A moment bootstrap for the spinless t–V model on the tetragonal lattice at n = 1/2

Spinless fermions move on an infinite three-dimensional lattice. The bond vectors, in the lattice basis, are of two types:
  α (in the layers): (1,0,0), (0,1,0), with t = 1, V = 0.5
  β (between layers): (0,0,1), with t = 0.7, V = 0.35
Each site has six bonds.

  H = Σ_bonds [−t T_ij + V q_i q_j],

with T_ij = c†_i c_j + h.c. and q_i = n_i − ½. There are n = 1/2 fermions per site, and e is the ground-state energy per site. Which families of operators raise the lower bound on e most?

Bounds on e are rounded outwards (lower ones down, upper ones up), and a tiny safety margin can shift even round values. Gaps and percentages come from the rounded bounds.

For any operators O_a, the matrix ⟨O_a† O_b⟩ is positive semidefinite. The expectation values (moments) of a ground state averaged over the symmetries of H, particle–hole included, obey this. So the least energy of all symmetric moments that do, and that have the given density, is a lower bound, which a sum of squares certifies. Sites are named by position, so 100 is the site at (1,0,0). The equation of motion
  [c(111), H] = −[c(011) + c(101) + c(121) + c(211)] − 0.7 [c(110) + c(112)] + 0.5 [q(011) + q(101) + q(121) + q(211)] c(111) + 0.35 [q(110) + q(112)] c(111)
suggests which O to try.

Positive density matrices on single bonds, kept throughout, give e ≥ −3.0376. At that optimum the amplitudes g = ⟨c†_i c_j⟩ around a site have Σg² = 6 × 0.500² ≈ 1.500, above Pauli's limit ⟨n⟩(1 − ⟨n⟩) = 0.500 × 0.500 ≈ 0.250. Operators are taken from windows: those of radius 0 to 3, counted in bonds, around the site 000 hold 1, 7, 25 and 63 sites. Taking as O every c_i and c†_i in the largest window gives −1.3102. With windows of radius 0, 1, 2 and 3 this bound is −3.0376, −1.4533, −1.3585 and −1.3102.

Upper bounds come from trial states. Uncorrelated sites, filled at random, have energy 0. A Hartree–Fock state in a doubled cell (densities that differ by up to 0.38 on equivalent sites) gives e ≤ −0.9607. Separate rods holding 13/18 of the bonds, in matrix-product states of bond dimension 50, give e ≤ −0.8399. A gap is the distance from a lower bound to −0.9607, relative to the energy 0.9607 gained over the uncorrelated sites.

Each round now tries every remaining family and keeps the best. One-site operators fill the window of radius 3, and the others that of radius 2, which has 36 bonds. Here a pair i, j is a bond; a triple i, j, k is any three connected sites; l is two bonds from i. Adjoints are included. The 7-site ρ is the density matrix of the sites 000 001 010 011 100 101 110. A ground state also has ⟨[H, O]⟩ = 0, which is tried for number-conserving O of low degree whose equation needs no new moments. Trials above a size limit were skipped. Each entry is the rise of the rounded lower bound, in percent of the distance 0.3495 from −1.3102 to the upper bound, and 0 stands for anything under 0.05.
family | new moments at first | round 1 | round 2
{n_i, c†_i c_j} | 125 | 23.7 | 1.3
c_i c_j | 42 | 0 | 0
q_i c_j | 114 | 74.6 | kept
q_i q_j | 41 | 0 | 0
c_i c_j c_k | 170 | 0 | 0
c†_i c_l | 333 | 0 | 0
q_i c_l | 278 | 0 | not tried
7-site ρ | 249 | 27.7 | 0
⟨[H, O]⟩ = 0 | 0 | no equations | no equations
Most of what 7-site ρ offered in round 1 is also supplied by q_i c_j. Most of what {n_i, c†_i c_j} offered in round 1 is also supplied by q_i c_j.

In the ladder each row adds to those above it. The last columns are some uncertified means at one optimum. Sums and limits use their unrounded values.
added | moments | largest matrix | seconds for this solve alone | lower bound | gap | T_ij on α | q_i q_j on α | T_ij on β | q_i q_j on β | Σg² | Pauli's limit
bonds only | 4 | 2 | <0.1 | −3.0376 | 216% | 1.000 | −0.250 | 1.000 | −0.250 | 1.500 | 0.250
c_i | 22 | 63 | <0.1 | −1.3102 | 36% | 0.390 | −0.250 | 0.276 | −0.250 | 0.190 | 0.250
q_i c_j | 136 | 135 | 0.3 | −1.0495 | 9.2% | 0.377 | −0.081 | 0.275 | −0.064 | 0.180 | 0.250
{n_i, c†_i c_j} | 253 | 136 | 0.7 | −1.0448 | 8.8% | 0.378 | −0.075 | 0.279 | −0.056 | 0.182 | 0.250
all the others at once | 1459 | 358 | 16 | −1.0355 | 7.8% | 0.380 | −0.063 | 0.281 | −0.044 | 0.184 | 0.250

From the bound −1.0448 after round 2, leaving out c_i costs 0.4957; q_i c_j costs 0.1827; {n_i, c†_i c_j} costs 0.0047.

The gap 0.0748 of the best bound splits among the terms of H by the difference of their uncertified means:
term | coefficient per site | mean in the bound | in the best trial state | part of the gap
T_ij on α bonds | −2 | 0.3803 | 0.3542 | 0.0522
q_i q_j on α bonds | 1 | −0.0628 | −0.0666 | −0.0038
T_ij on β bonds | −0.7 | 0.2807 | 0.2406 | 0.0281
q_i q_j on β bonds | 0.35 | −0.0442 | −0.0497 | −0.0019
These approximate parts add up to 0.0746.

Result: −1.0355 ≤ e ≤ −0.9607, a gap of 7.8%.